Two-electron density-matrix bounds for quintet IrO⁺ at 2.5 Å, (12e, 9o)

The bond is stretched from 1.74 to 2.5 Å. H is the Coulomb Hamiltonian of 12 electrons in the 9 natural orbitals of a ⁵A₂ CASSCF/def2-SVP (core potential on Ir) solution, with 6 inner orbitals (4 a₁, 1 b₁, 1 b₂) kept full. This finite model is defined by its integrals in double precision, and its lower bounds say nothing about the continuum.

Orbitals (C2v labels; main atomic weights):
1 (a₂): Ir 5dδ
2 (b₁), 3 (b₂): Ir 5dπ
4 (a₁): σ; O 2p 83%, Ir 5d 13%
5 (b₁), 6 (b₂): O 2pπ
7 (a₁): σ on Ir; Ir 5d 83%, O 2p 10%
8 (a₁): Ir 5dδ
9 (a₁): Ir 6sσ

The determinant Φ with occupations |222211110⟩ and unpaired spins up lies at −177.8045 hartree. E is H's lowest quintet eigenvalue, in millihartree (mEh) from there, and −E will be called the correlation energy. How closely does each positivity condition bound E, and what does it forbid?

Energy bounds are rounded outwards (lower ones down, upper ones up). The gaps and percentages that follow come from the printed numbers, and are rounded down where marked ≥.

⟨H⟩ is linear in the one- and two-electron density matrices (the moments), so its minimum under conditions that every state obeys is a lower bound, here certified in interval arithmetic. The minimizing moments are called the optimum. With annihilators a, occupations n = a†a and their total N, ⟨B†B⟩ ≥ 0 for any linear combination B of monomials aa (D), a†a† (Q) or a†a (G). For aaa (T1) or a†aa (T2), the three-electron terms cancel in ⟨B†B + BB†⟩ ≥ 0. T2′ is ⟨B†B + CC†⟩ ≥ 0, where C is of type a†aa and B adds single annihilators to it. The moments are averaged over the quintet (Ψ's below, too), and obey the sum rules ⟨S²⟩ = 6 and ⟨X(N − 12)⟩ = 0 for X = 1 or a†a. So the 12 electrons form 18 singlet and 48 triplet pairs, and the 6 holes 3 and 12. The 498 distinct moments fill blocks of these sizes.
operators | A₁ | A₂ | B₁ | B₂
D, Q, spin 0 | 17 | 8 | 10 | 10
D, Q, spin 1 | 8 | 8 | 10 | 10
G, spin 0 | 25 | 16 | 20 | 20
G, spin 1 | 25 | 16 | 20 | 20
T1, spin 1/2 | 64 | 56 | 60 | 60
T1, spin 3/2 | 16 | 24 | 22 | 22
T2, spin 1/2 | 196 | 169 | 182 | 182
T2, spin 3/2 | 80 | 80 | 82 | 82

H couples Φ by V = 95 mEh to a function with occupations |212121111⟩ that lies Δ = 281 above it, so those two alone reach about Δ/2 − √(V² + Δ²/4) = −29. Full CI (260 ⁵A₂ functions) gives a state Ψ with the leading weights |222211110⟩ 0.712, |212121111⟩ 0.055, |221112111⟩ 0.055, |212121210⟩ 0.023, |221112210⟩ 0.023, |211122111⟩ 0.012 and occupations 1.961, 1.838, 1.838, 1.750, 1.144, 1.144, 1.071, 1.027, 0.225. Another quintet lies only about 2.9 mEh higher, so an optimum may resemble a mixture of states more than Ψ. Ψ proves E ≤ −94.55 and is numerically exact, so a lower bound's gap to that is its own slack. Among cheaper upper bounds, CISD (70 functions) gives −81.7, CISDT (198 functions) gives −91.3 and CISDTQ (255 functions) gives −94.51, with excitations counted by orbital occupations.

In the ladder, Pauli caps each spin orbital at one electron. An eigenvalue is the least value of a condition's mean square over B with coefficients of norm 1, and the last column has those below −10⁻⁵ of the next two conditions, at each optimum.
conditions | E ≥ | gap | gap over −E | seconds | eigenvalues
D | −11457 | 11362.45 | 12017% | 0.2 | Q −5.0, G −22
D+Pauli | −11254 | 11159.45 | 11803% | 0.3 | Q −1.0, G −8.8
DQ | −2108 | 2013.45 | 2130% | 0.3 | G −1.8, T1 −0.50
DG | −255.6 | 161.05 | 170% | 0.4 | Q −0.28, T1 −0.23
DQG | −140.8 | 46.25 | 49% | 0.4 | T1 −0.048, T2 −0.098
DQG+T1 | −138.0 | 43.45 | 46% | 1.1 | T2 −0.091, T2′ −0.096
DQG+T2 | −116.1 | 21.55 | 23% | 6.2 | T2′ −0.018
DQG+T1+T2 | −116.1 | 21.55 | 23% | 6.6 | T2′ −0.018
DQG+T1+T2′ | −111.06 | 16.51 | 17% | 7.8 | –

D alone lets orbital 8 [Ir 5dδ] hold 5.97 electrons, and Pauli closes 1.8% of the D gap.

The D+Pauli optimum violates Q, for example on orbital 8 [Ir 5dδ]. For B = a†₈↑a†₈↓, B†B = (1−n₈↑)(1−n₈↓) = 1 − n₈↑ − n₈↓ + n₈↑n₈↓ has the rounded mean 0.000 in Ψ, but −1.000 in that optimum. In all, Q closes 82% of the D+Pauli gap. Imposing this inequality alone gives E ≥ −11161, or 1.0% of the gain from Q.

The DQ optimum violates G, for example on orbitals 1 [Ir 5dδ] and 4 [σ]. For B = a†₄↑a₁↑, B†B = n₁↑(1−n₄↑) = n₁↑ − n₁↑n₄↑ has the mean 0.121 in Ψ, but −0.268 in that optimum. In all, G closes 98% of the DQ gap. Imposing this inequality alone gains next to nothing. All of G on these 2 orbitals gains next to nothing.

Q closes 71% of the DG gap. Its eigenvalue −0.28 at that optimum belongs to B = 0.38 a†₇↑a†₇↓ − 0.37 a†₅↑a†₅↓ − 0.37 a†₆↑a†₆↓ − 0.36 a†₄↑a†₄↓ + 0.24 a†₂↑a†₅↓ + …

The DQG optimum violates T1, for example on orbitals 1 [Ir 5dδ], 4 [σ] and 9 [Ir 6sσ]. Take B₁ = a₉↓a₄↑a₁↑ and B₂ = a₉↑a₄↑a₁↓ (braces are anticommutators).
rounded mean of | Ψ | DQG
{B₁†, B₁} = n₁↑n₄↑n₉↓ + (1−n₁↑)(1−n₄↑)(1−n₉↓) = 1 − n₁↑ − n₄↑ − n₉↓ + n₁↑n₄↑ + n₁↑n₉↓ + n₄↑n₉↓ | 0.076 | 0.057
{B₂†, B₂} = n₁↓n₄↑n₉↑ + (1−n₁↓)(1−n₄↑)(1−n₉↑) | 0.033 | 0.012
{B₁†, B₂} = [n₄↑ + (1−n₄↑)]a†₁↑a†₉↓a₉↑a₁↓ = a†₁↑a†₉↓a₉↑a₁↓ | 0.002 | 0.040
In the last column the cross term's size exceeds the Cauchy–Schwarz limit √(0.057×0.012) = 0.026. For B = B₁ − 2B₂, ⟨B†B + BB†⟩ = 0.057 + 4×0.012 − 4×0.040 = −0.055, against 0.200 in Ψ. In all, T1 closes 6.1% of the DQG gap. Imposing this 2×2 block alone gains next to nothing. All of T1 on these 3 orbitals gains next to nothing.

The DQG optimum violates T2, for example on orbitals 4 [σ], 8 [Ir 5dδ] and 9 [Ir 6sσ]. Take B₁ = a†₈↓a₉↑a₄↓, B₂ = a†₈↓a₉↓a₄↑ and B₃ = a†₈↑a₉↑a₄↑.
rounded mean of | Ψ | DQG
{B₁†, B₁} = n₄↓(1−n₈↓)n₉↑ + (1−n₄↓)n₈↓(1−n₉↑) = n₈↓ − n₄↓n₈↓ + n₄↓n₉↑ − n₈↓n₉↑ | 0.092 | 0.048
{B₂†, B₂} = n₄↑(1−n₈↓)n₉↓ + (1−n₄↑)n₈↓(1−n₉↓) | 0.077 | 0.045
{B₃†, B₃} = n₄↑(1−n₈↑)n₉↑ + (1−n₄↑)n₈↑(1−n₉↑) | 0.030 | 0.004
{B₁†, B₂} = [(1−n₈↓) + n₈↓]a†₄↓a†₉↑a₉↓a₄↑ = a†₄↓a†₉↑a₉↓a₄↑ | −0.043 | −0.026
{B₁†, B₃} = −[n₉↑ + (1−n₉↑)]a†₄↓a†₈↑a₈↓a₄↑ = −a†₄↓a†₈↑a₈↓a₄↑ | −0.005 | −0.016
{B₂†, B₃} = −[n₄↑ + (1−n₄↑)]a†₈↑a†₉↓a₉↑a₈↓ = −a†₈↑a†₉↓a₉↑a₈↓ | −0.020 | −0.019
For B = B₁ + B₂ + 2B₃, the last column gives ⟨B†B + BB†⟩ = 0.048 + 0.045 + 4×0.004 − 2×0.026 − 4×0.016 − 4×0.019 = −0.083, against 0.103 in Ψ. In all, T2 closes 53% of the DQG gap. Imposing this 3×3 block alone gains next to nothing. All of T2 on these 3 orbitals gains next to nothing.

T2 closes 50% of the DQG+T1 gap. Its eigenvalue −0.091 at that optimum belongs to B = 0.32 a†₇↑a₈↑a₁↑ + 0.23 a†₂↑a₇↑a₃↑ − 0.23 a†₃↑a₇↑a₂↑ + 0.21 n₂↑a₁↑ − 0.21 n₃↑a₁↑ + …

T2′ closes 23% of the DQG+T1+T2 gap. Its eigenvalue −0.018 at that optimum belongs to B = 0.57 a₄↑ − 0.32 a₉↑ − 0.20 n₉↓a₄↑ + 0.20 a†₄↓a₉↓a₄↑ + 0.16 n₄↓a₉↑ + …

The optima's moments, here and above, are uncertified. In this selection, n with no arrow counts both spins, and S is an orbital's spin.
rounded mean of | Ψ | DQG+T1+T2′ | DQG+T1 | DQG | DQ
n₁ | 1.961 | 1.629 | 1.580 | 1.577 | 1.000
n₂, n₃ | 1.838 | 1.709 | 1.673 | 1.662 | 1.762
n₄ | 1.750 | 1.708 | 1.714 | 1.699 | 1.166
n₅, n₆ | 1.144 | 1.172 | 1.170 | 1.180 | 1.091
n₇ | 1.071 | 1.209 | 1.230 | 1.268 | 1.288
n₈ | 1.027 | 1.331 | 1.386 | 1.376 | 1.000
n₉ | 0.225 | 0.363 | 0.405 | 0.395 | 1.839
a†₉↑a†₉↓a₄↓a₄↑ | −0.055 | −0.084 | −0.184 | −0.185 | 0.000
a†₉↑a†₉↓a₂↓a₂↑ | −0.046 | −0.046 | −0.068 | −0.070 | 0.000
a†₉↑a†₉↓a₁↓a₁↑ | −0.030 | −0.029 | −0.027 | −0.025 | 0.000
S₇·S₈ | 0.217 | 0.123 | 0.124 | 0.115 | 0.034
S₅·S₈ | 0.198 | 0.119 | 0.134 | 0.132 | −0.153

So −111.06 ≤ E ≤ −94.55. CISD provably holds at least 81.7/140.8 ≥ 58.0% of the correlation energy by DQG, and 81.7/111.06 ≥ 73.5% by DQG+T1+T2′.